A particle in a convex heptagon

The vertices are A(3, 0), B(4, 0), C(8, 2), D(9, 3), E(7, 7), F(0, 5) and G(0, 2). Bound the lowest eigenvalue λ of the continuum −∇² with hard walls.

Bounds are rounded outwards (lower ones down, upper ones up), and mean energies are rounded up. Gaps and errors come from the printed bounds.

Each side has a linear function d that vanishes on it, and a point's distance from it is d/|∇d|.

side | function | length | value at (4, 3) | length/distance
AB | d₁ = y | 1 | 3 | 1/3
BC | d₂ = 2y + 4 − x | 2√5 | 6 | 5/3
CD | d₃ = y + 6 − x | √2 | 5 | 2/5
DE | d₄ = 21 − 2x − y | 2√5 | 10 | 1
EF | d₅ = 2x + 35 − 7y | √53 | 22 | 53/22
FG | d₆ = x | 3 | 4 | 3/4
GA | d₇ = 2x + 3y − 6 | √13 | 11 | 13/11

The area is S = 42.5, the perimeter P = 25.244, and the last column adds up to Q = 7.7409. As 20d₂ + 7d₅ + 3d₇ = 307, the inradius is R ≤ 307/(20√5 + 7√53 + 3√13) ≤ 2.883. With j = 2.4048255… the first zero of J₀, the classical inequalities for convex regions give:

name | inequality | bound
Hersch | λ ≥ (π/2R)² | 0.2968
Makai | λ ≥ (πP/4S)² | 0.2176
Faber–Krahn | λ ≥ πj²/S | 0.4274
Pólya–Szegő | λ ≤ j²Q/2S | 0.5267
Pólya | λ ≤ (πP/2S)² | 0.8706

Next, |∇ψ|² = (1/10)(∂xψ − 3∂yψ)² + (1/10)(3∂xψ + ∂yψ)². The longest chords in these directions are (43/23)×(1, −3) (between B and (49/23, 129/23)) and (19/7)×(3, 1) (between G and (57/7, 33/7)). On a chord t×v, the squared derivative along v costs at least π²/t², so λ ≥ π²(529/18490 + 49/3610) ≥ 0.4163.

Barta's bound is the infimum of −∇²φ/φ for a positive φ. With φ = d₂^0.8 d₃^0.2 d₄^0.8 d₅^0.8 d₆^0.7 d₇^0.5 that ratio is

0.8/d₂² + 0.32/d₃² + 0.8/d₄² + 8.48/d₅² + 0.21/d₆² + 3.25/d₇² − 0.96/(d₂d₃) + 20.48/(d₂d₅) + 1.12/(d₂d₆) − 3.2/(d₂d₇) − 0.32/(d₃d₄) + 2.88/(d₃d₅) + 0.28/(d₃d₆) − 0.2/(d₃d₇) − 3.84/(d₄d₅) + 2.24/(d₄d₆) + 5.6/(d₄d₇) − 2.24/(d₅d₆) + 13.6/(d₅d₇) − 1.4/(d₆d₇).

Exact Bernstein coefficients on 19 triangles show it to be at least 0.339. At (4.2, 3), where d = (3, 5.8, 4.8, 9.6, 22.4, 4.2, 11.4), it is 0.3400. This bound is below Faber–Krahn's.

Crouzeix–Raviart elements prove λ₂ ≥ 0.954, so Temple's bound is mean − variance/(0.954 − mean). The trial states are d₁d₂d₃d₄d₅d₆d₇ times a polynomial. The mean energy and variance below belong to the polynomial that is best for Temple, and Rayleigh's upper bound has its own.

degree | terms | mean | variance | Temple | Rayleigh | gap/Rayleigh | time
0 | 1 | 0.7740 | 0.528 | no bound | 0.7740 | – | 5 ms
1 | 3 | 0.5968 | 0.12118 | 0.2575 | 0.5733 | 55% | 6 ms
2 | 6 | 0.5567 | 0.10357 | 0.2960 | 0.5237 | 43% | 8 ms
4 | 15 | 0.5352 | 0.08946 | 0.3215 | 0.4921 | 35% | 20 ms
6 | 28 | 0.5215 | 0.0727 | 0.3534 | 0.4838 | 27% | 20 ms
8 | 45 | 0.5091 | 0.0564 | 0.3823 | 0.4813 | 21% | 40 ms

Lehmann–Goerisch with 956 quintic finite-element functions gives 0.4795915 ≤ λ ≤ 0.4795918. Measured from the latter, Temple's error at degree 8 is about 57 times Rayleigh's. At C, with 161.6°, ψ grows as r^1.11, but these polynomials as r².